A quantum dot of 24 unit cubes in four layers

Layer 1:
· · A · · ·
· B C · · ·
· · · · · ·
D · · · · ·
· · · · · ·

Layer 2:
· · · · · ·
· E F · · ·
G H I J · ·
K L M N O P
· · · Q · ·

Layer 3:
· · · · · ·
· · · · · ·
· · · R · ·
· · · S T U
· · · V · ·

Layer 4:
· · · · · ·
· · · · · ·
· · · · · ·
· · · W · ·
· · · X · ·

Layers are stacked along z, with x to the right and y up the page. Bound the lowest eigenvalue λ of the continuum −∇² in the union of A to X, with ψ = 0 on its surface. Is the seven-point finite-difference eigenvalue a bound here?

Bounds are rounded outwards (lower ones down, upper ones up). Gaps come from the printed bounds.

Enlarging the dot lowers λ, so the enclosing 6×5×4 box gives λ ≥ π²(1/36 + 1/25 + 1/16) ≥ 1.285. The ball of the same volume 24, with a radius just under 1.7895, lies lower too (Faber–Krahn), so λ ≥ π²/1.7895² ≥ 3.082. Along a wall-to-wall chord of length ℓ, the kinetic energy is at least π²/ℓ² per unit probability. Summed over the axis-parallel chords through a point, 1/ℓ² is 1/36 + 1/9 + 1/9 = 1/4 in N; 1/9 + 1/9 + 1/9 = 1/3 in S; 1/16 + 1/9 + 1/4 = 61/144 in J; 1/36 + 1/4 + 1/4 = 19/36 in K; 1/9 + 1/4 + 1/4 = 11/18 in E and F; 1/4 + 1/4 + 1/4 = 3/4 in C; and no less in A, B, D, G, H, I, L, M, O, P, Q, R, T, U, V, W and X. So λ ≥ π²/4 ≥ 2.467.

A plane section, which costs at least its own lowest level (certified separately), can replace two of the chords. Each cube then pays for its section and for the chord normal to it.

normal | sections and their lower bounds | a cheapest cube | λ ≥
x | JNQRSVWX 2.72; ACFIM 8.51; BEHL 9.35; DGK 9.58; OT, PU 12.33 | N: 2.72 + π²/36 | 2.99
y | DKLMNOPSTUW 3.40; BCEF 4.93; GHIJR 9.31; QVX 10.96; A 19.73 | L: 3.40 + π²/9 | 4.49
z | EFGHIJKLMNOPQ 2.24; RSTUV 8.00; ABC 9.58; WX 12.33; D 19.73 | N: 2.24 + π²/9 | 3.33

The inscribed 4×2×1 box GHIJKLMN gives λ ≤ 21π²/16 ≤ 12.96. A better trial state mixes the normalized ground states of four boxes, each extended by zero: u₁ on GHIJKLMN (4×2×1, level 12.96), u₂ on JNQRSV (1×3×2, level 13.44), u₃ on NOPSTU (3×1×2, level 13.44) and u₄ on NQSVWX (1×2×3, level 13.44). Where they overlap, (∫uᵢuⱼ, ∫∇uᵢ·∇uⱼ) is (0.116, 0.489) for u₁u₂; (0.0261, 0.00368) for u₁u₃; (0.0273, −0.0206) for u₁u₄; (0.256, 1.20) for u₂u₃; (0.656, 7.92) for u₂u₄; (0.174, 0.812) for u₃u₄. These are rounded to the safe side, and ψ = 7u₁ + 9u₂ + 10u₃ + 4u₄ has ∫ψ² ≥ 373.0308 and ∫|∇ψ|² ≤ 4194.8956, so λ ≤ 11.25.

Hersch's method gives each shared face its own number p, and adds p∫ψ² over that face to the energy on one side and −p∫ψ² on the other, which changes nothing in total. Each cube then separates into intervals with these Robin coefficients at their ends (∞ at walls), and λ is at least the lowest cube's level. The table gives each interval's two coefficients and its ground state, with rounded constants and coordinates measured within the cube, and adds up the exact levels, each rounded down.

cube | x ends: ground state | y | z | level ≥
A | (∞, ∞): sin(πx) | (−3.3, ∞): sinh(3.29(1−y)) | (∞, ∞): sin(πz) | 9.86 − 10.83 + 9.86 = 8.89
B | (∞, −0.9): sin(0.542x) | (∞, ∞): sin(πy) | (∞, −1.5): sinh(1.29z) | 0.29 + 9.86 − 1.66 = 8.49
C | (0.9, ∞): sin(1.99(1−x)) | (∞, 3.3): sin(2.49y) | (∞, −1.5): sinh(1.29z) | 3.97 + 6.22 − 1.66 = 8.53
D | (∞, ∞): sin(πx) | (∞, ∞): sin(πy) | (∞, −3.3): sinh(3.29z) | 9.86 + 9.86 − 10.83 = 8.89
E | (∞, −0.8): sin(0.759x) | (0.4, ∞): sin(1.79(1−y)) | (1.5, ∞): sin(2.17(1−z)) | 0.57 + 3.20 + 4.72 = 8.49
F | (0.8, ∞): sin(1.96(1−x)) | (−1, ∞): (1−y) | (1.5, ∞): sin(2.17(1−z)) | 3.83 + 4.72 = 8.55
G | (∞, −2.2): sinh(2.14x) | (0.5, ∞): sin(1.84(1−y)) | (∞, ∞): sin(πz) | −4.58 + 3.37 + 9.86 = 8.65
H | (2.2, −1.2): sinh(1.12x + 0.56) | (0.4, −0.4): exp(0.4y) | (∞, ∞): sin(πz) | −1.26 − 0.16 + 9.86 = 8.44
I | (1.2, −1.3): cosh(1.31x + 1.6) | (−0.3, 1): sin(0.568(1−y) + 0.52) | (∞, ∞): sin(πz) | −1.72 + 0.32 + 9.86 = 8.46
J | (1.3, ∞): sin(2.12(1−x)) | (−1, ∞): (1−y) | (∞, 0.9): sin(1.99z) | 4.49 + 3.97 = 8.46
K | (∞, −0.7): sin(0.921x) | (∞, −0.5): sin(1.17y) | (3.3, ∞): sin(2.49(1−z)) | 0.84 + 1.35 + 6.22 = 8.41
L | (0.7, −1.7): cosh(1.74x + 0.43) | (∞, −0.4): sin(1.26y) | (∞, ∞): sin(πz) | −3.05 + 1.59 + 9.86 = 8.40
M | (1.7, −2.1): cosh(2.11x + 1.1) | (∞, 0.3): sin(1.74y) | (∞, ∞): sin(πz) | −4.44 + 3.03 + 9.86 = 8.45
N | (2.1, 1.8): cos(1.70x − 0.89) | (2.1, 1): cos(1.52y − 0.94) | (∞, 0.4): sin(1.79z) | 2.89 + 2.32 + 3.20 = 8.41
O | (−1.8, 2.1): sinh(1.79(1−x) + 1.3) | (∞, ∞): sin(πy) | (∞, −0.3): sin(1.35z) | −3.22 + 9.86 + 1.82 = 8.46
P | (−2.1, ∞): sinh(2.03(1−x)) | (∞, ∞): sin(πy) | (∞, 0.1): sin(1.63z) | −4.12 + 9.86 + 2.66 = 8.40
Q | (∞, ∞): sin(πx) | (∞, −2.1): sinh(2.03y) | (∞, 0.1): sin(1.63z) | 9.86 − 4.12 + 2.66 = 8.40
R | (∞, ∞): sin(πx) | (−1.5, ∞): sinh(1.29(1−y)) | (−0.9, ∞): sin(0.542(1−z)) | 9.86 − 1.66 + 0.29 = 8.49
S | (∞, 2.1): sin(2.31x) | (1.6, 1.5): cos(1.56y − 0.80) | (−0.4, 2.4): sin(0.783(1−z) + 0.32) | 5.33 + 2.44 + 0.61 = 8.38
T | (−2.1, 2): cosh(2.10(1−x) + 1.8) | (∞, ∞): sin(πy) | (0.3, ∞): sin(1.74(1−z)) | −4.42 + 9.86 + 3.03 = 8.47
U | (−2, ∞): sinh(1.92(1−x)) | (∞, ∞): sin(πy) | (−0.1, ∞): sin(1.50(1−z)) | −3.67 + 9.86 + 2.26 = 8.45
V | (∞, ∞): sin(πx) | (∞, −1.6): sinh(1.43y) | (−0.1, 1.4): sin(0.892(1−z) + 0.57) | 9.86 − 2.04 + 0.79 = 8.61
W | (∞, ∞): sin(πx) | (1, ∞): sin(2.03(1−y)) | (−2.4, ∞): sinh(2.36(1−z)) | 9.86 + 4.11 − 5.56 = 8.41
X | (∞, ∞): sin(πx) | (∞, −1): y | (−1.4, ∞): sinh(1.14(1−z)) | 9.86 − 1.31 = 8.55

Hence λ ≥ 8.38, set by S, which beats the planes' 4.49. Subdividing tightens this. Each row below uses the optimal p on its grid for the lower bound, and Rayleigh–Ritz with piecewise triquadratic functions for the upper one. Graded parts grow as 1:3:5 from both ends.

parts per side | numbers p | functions | lower | upper | gap/upper | time
1 | 33 | 67 | 8.44 | 9.72 | 13% | 10 ms
2 equal | 420 | 975 | 8.70 | 9.55 | 8.9% | 70 ms
4 equal | 3984 | 9919 | 9.03 | 9.46 | 4.5% | 0.8 s
4 graded | 3984 | 9919 | 9.14 | 9.43 | 3.1% | 0.8 s
6 graded | 14148 | 36047 | 9.26 | 9.42 | 1.7% | 7.1 s

On a box, the seven-point Laplacian always underestimates λ. On this region it gives, in floating point:

spacing | inner points | eigenvalue | verdict
1/2 | 67 | 9.47 | too high
1/3 | 344 | 9.68 | too high
1/4 | 975 | 9.67 | too high
1/6 | 3875 | 9.60 | too high
1/8 | 9919 | 9.56 | too high

So it is not a lower bound here.